The ground-state spin of Ni₉ as a 9-site fragment of the kagome lattice

All 9 sites are Ni²⁺ (s = 1). H = Σ J Sᵢ·Sⱼ over 11 bonds (model values, cm⁻¹):
J = 10 on 3–4, 5–7, 7–8, 7–9
J = 4 on 1–5, 2–3, 2–6, 3–6, 4–5, 4–7, 8–9
Without diagonalizing, which total spin from 0 to 9 has the least energy E(S)? M is the total Sᶻ.

Bounds are rounded outwards (lower ones down, upper ones up) unless marked “about”. Differences and the percentage come from the printed bounds.

Lieb–Mattis fails on the loop 2–3–6–2, with its 3 antiferromagnetic bonds. A best collinear state turns 3, 5, 8, 9 down and frustrates 2–6, 4–7, 8–9, for an energy −68 + 2×12 = −44 and |M| = 1. Others tie with it at |M| = 3.

S(A) sums the spins on the sites A, and a ⊗ b → c gives the sizes of two spins and of their sum. In a coupled state Sᵢ acts as gᵢS(A) (projection theorem), with g = 1 at first. Joining A to B adds the energy K times the product S(A)·S(B), where K = Σ J gᵢgⱼ over the bonds between them:
  Align S(1,7) to 2: g = 1/2.
  Align S(5,8,9) to 3: g = 1/3, inner bonds 4×1 = 4.
  S₂ with S₆, 1 ⊗ 1 → 0: product (0 − 2 − 2)/2 = −2, K = 4, energy −8.
  S₃ with S₄, 1 ⊗ 1 → 0: product (0 − 2 − 2)/2 = −2, K = 10, energy −20.
  S(1,7) with S(5,8,9), 2 ⊗ 3 → 1: product (2 − 6 − 12)/2 = −8, K = 4×(1/3)×(1/2) + 3×10×(1/3)×(1/2) = 17/3, energy −136/3.
So min E ≤ 4 − 8 − 20 − 136/3 = −208/3, with S = 1 carried by S(1,5,7,8,9). A matrix-product state certifies E(1) ≤ −70.544. Any sector with a lower bound above that is out.

Split H − 12M into solvable pieces, whose minima add up to a lower bound. M′ is a piece's own M:
  4 S₁·S₅ − 8M′ is least at 1 ⊗ 1 → 1: 4×(−1) − 8×1 = −12
  2 S₂·S₆ − 4M′ is least at 1 ⊗ 1 → 1: 2×(−1) − 4×1 = −6
  8 S₃·S₄ − 4M′ is least at 1 ⊗ 1 → 0: 8×(−2) − 4×0 = −16
  2 S₃·S(2,4,6) − 4M′ is least at 1 ⊗ 3 → 2: 2×(−4) − 4×2 = −16
  6 S₇·S(5,8,9) is least at 1 ⊗ 3 → 2: 6×(−4) = −24
  S(2,3,6)² − 4M′ is least at spin 1: 2 − 4×1 = −2
  2 S(4,5,7)² − 4M′ is least at spin 0: 2×0 − 4×0 = 0
  2 S(7,8,9)² − 8M′ is least at spin 1: 2×2 − 8×1 = −4
Bonds in several pieces get their full J: 2×2 = 4 on 2–3, 2–6; 8 + 2 = 10 on 3–4; 6 + 4 = 10 on 5–7, 7–8. The pieces' fields total 8 on 1, 8, 9; 3×4 = 12 on 2, 3, 4, 6; 8 + 4 = 12 on 5, 7. The field missing on single spins costs at most 3×4×1 = 12. Subtract the squares' s(s+1) terms, 30. The sum is −12 − 6 − 16 − 16 − 24 − 2 − 4 − 12 − 30 = −122, so at M = S, E(S) ≥ −122 + 12S. That reaches −70.544 at S ≈ 4.29, and excludes S ≥ 5.

A moment bound minimizes ⟨H⟩ requiring only ⟨O†O⟩ ≥ 0 for spin polynomials O of a given degree (at degree 3, scalars and vectors on connected sites), and that S² acts as S(S+1) in the moments used. Optimality adds two facts about a sector's lowest state: ⟨[H, Sᵢ·Sⱼ×Sₖ]⟩ = 0, and ⟨[O, [H, O]]⟩ ≥ 0 for O = Σ c Sᵢ·Sⱼ. Certified bounds on E(S) (costs are for S = 1), with a dash where one wasn't run:
S | multiplets | degree 1 (23 moments, <0.1 s) ≥ | degree 2 (342, 0.2 s) ≥ | + optimality (342, 0.3 s) ≥ | + degree 3 (828, 0.9 s) ≥ | trial ≤
0 | 232 | −92.001 | −70.125 | −70.038 | −69.098 | −68.934
1 | 603 | −93.264 | −70.860 | −70.793 | −70.552 | −70.544
2 | 750 | −93.557 | −69.523 | −69.397 | −68.798 | −68.708
3 | 672 | −92.443 | −66.398 | – | – | –
4 | 468 | −89.725 | −61.401 | – | – | –
The spins not listed are already excluded.

Degree 1 removes none; degree 2 removes S = 0, 2, 3 and 4. E(1) is enclosed to 0.008 cm⁻¹ (0.011% of 70.544). So the ground state has S = 1. The lowest level of another spin lies between −69.098 + 70.544 = 1.446 and −68.934 + 70.552 = 1.618 cm⁻¹ higher. In H − hM, no higher spin crosses before h = −68.798 + 70.544 = 1.746 cm⁻¹, about 1.9 T at g = 2 (0.9337 cm⁻¹ per tesla).

Uncertified mean ⟨Sᶻᵢ⟩ at M = S = 1 in the last relaxation (trial state in brackets): −0.45 (−0.46) on {1}, 0.0001 (0.00) on {2,6}, 0.03 (0.03) on {3}, −0.02 (−0.02) on {4}, 0.52 (0.52) on {5}, −0.49 (−0.50) on {7}, 0.71 (0.71) on {8,9}. Over all sites they add up to M, apart from rounding.